A Delsarte–Yudin test of the tensor product of simplices with 4, 5 and 5 vertices as a ground state of 1/r⁴ on S⁴⁷

N = 100 classical particles lie on the unit sphere in ℝ⁴⁸, and r is the chord between two. The energy E sums 1/r⁴ over all 4950 pairs, and E₀ is its minimum. The candidate is the tensor products of unit vectors to the vertices of regular simplices of 4, 5 and 5 points.

Bounds are rounded outwards (lower ones down, upper ones up). Unlike other decimals, differences from a bound (also as percentages) use its printed value, and shares of the slack are rounded so that they add up.

Inner products multiply. Changing a factor contributes −1/3, −1/4 and −1/4 respectively, in 3, 4 and 4 ways.

With t = x·y = 1 − r²/2, a pair has f(t) = 1/(2 − 2t)². The zonal polynomials of S⁴⁷ are P₁ = t, P₂ = (48t² − 1)/47, P₃ = (50t³ − 3t)/47, P₄ = (2600t⁴ − 300t² + 3)/2303, … Decimals are calculated from unrounded values, and then rounded.
t | partners n | f | P₂ | P₃ | P₄
−1/3 | 3 | 9/64 | 13/141 | −23/1269 | 143/186543
−1/4 | 8 | 4/25 | 2/47 | −1/1504 | −179/73696
−1/48 | 48 | 576/2401 | −1/48 | 73/55296 | 827/663552
1/16 | 16 | 64/225 | −13/752 | −359/96256 | 0.00081103
1/12 | 24 | 36/121 | −2/141 | −191/40608 | 2701/5969376
So E/N = ½ Σ n f = 12.4543. The candidate's structure factors S_k = 1 + Σ n P_k are S₁ = 0, S₂ = 0, S₃ = 625/752, S₄ = 1.0665, so it's a 2-design. Any configuration's S_k are sums of squares, and for h = Σ c_k P_k,
2E/N = 100c₀ − h(1) + Σ n (f − h) + Σ_(k≥1) c_k S_k.
A bound needs h ≤ f and c₁, c₂, … ≥ 0.

In an ideal 3-design, the 99 partners would have Σt = −1, Σt² = 13/12, Σt³ = −1. Gauss quadrature puts them at the roots of 612t² + 564t − 1, that is at −0.9233, 0.0018, with weights 1.27, 97.73. Let h touch f nearby. The divided differences of f at −6/7, −6/7, 0, 0 are
order 0: 49/676, 49/676, 1/4, 1/4
order 1: 343/4394, 35/169, 1/2
order 2: 1323/8788, 231/676
order 3: 490/2197
Newton's products expand as
t + 6/7 = 6/7 + P₁
(t + 6/7)² = 1777/2352 + (12/7) P₁ + (47/48) P₂
(t + 6/7)²t = 1/28 + (1947/2450) P₁ + (47/28) P₂ + (47/50) P₃
So h = 36713/140608 + (11279/21970) P₁ + (73367/140608) P₂ + (2303/10985) P₃. The slack f − h = (49/8788)(t + 6/7)²t²(53 − 40t)/(1 − t)² is nonnegative on [−1, 1). Hence E₀/N ≥ (100c₀ − h(1))/2 = (100 × 36713/140608 − 509/338)/2, and
12.302 ≤ E₀/N ≤ 12.455.

These bounds differ by 0.153, which is 20% of the 0.784 saved over random positions. Of the slack, 6.2% comes from t = −1/3, 13.6% from t = −1/4, 1.4% from t = −1/48, 5.6% from t = 1/16, 16.0% from t = 1/12 and 57.2% from S₃.

Lower degrees give 12.12 (degree 1, contacts at −0.01) and 12.29 (degree 2, contacts at −1, 0.001).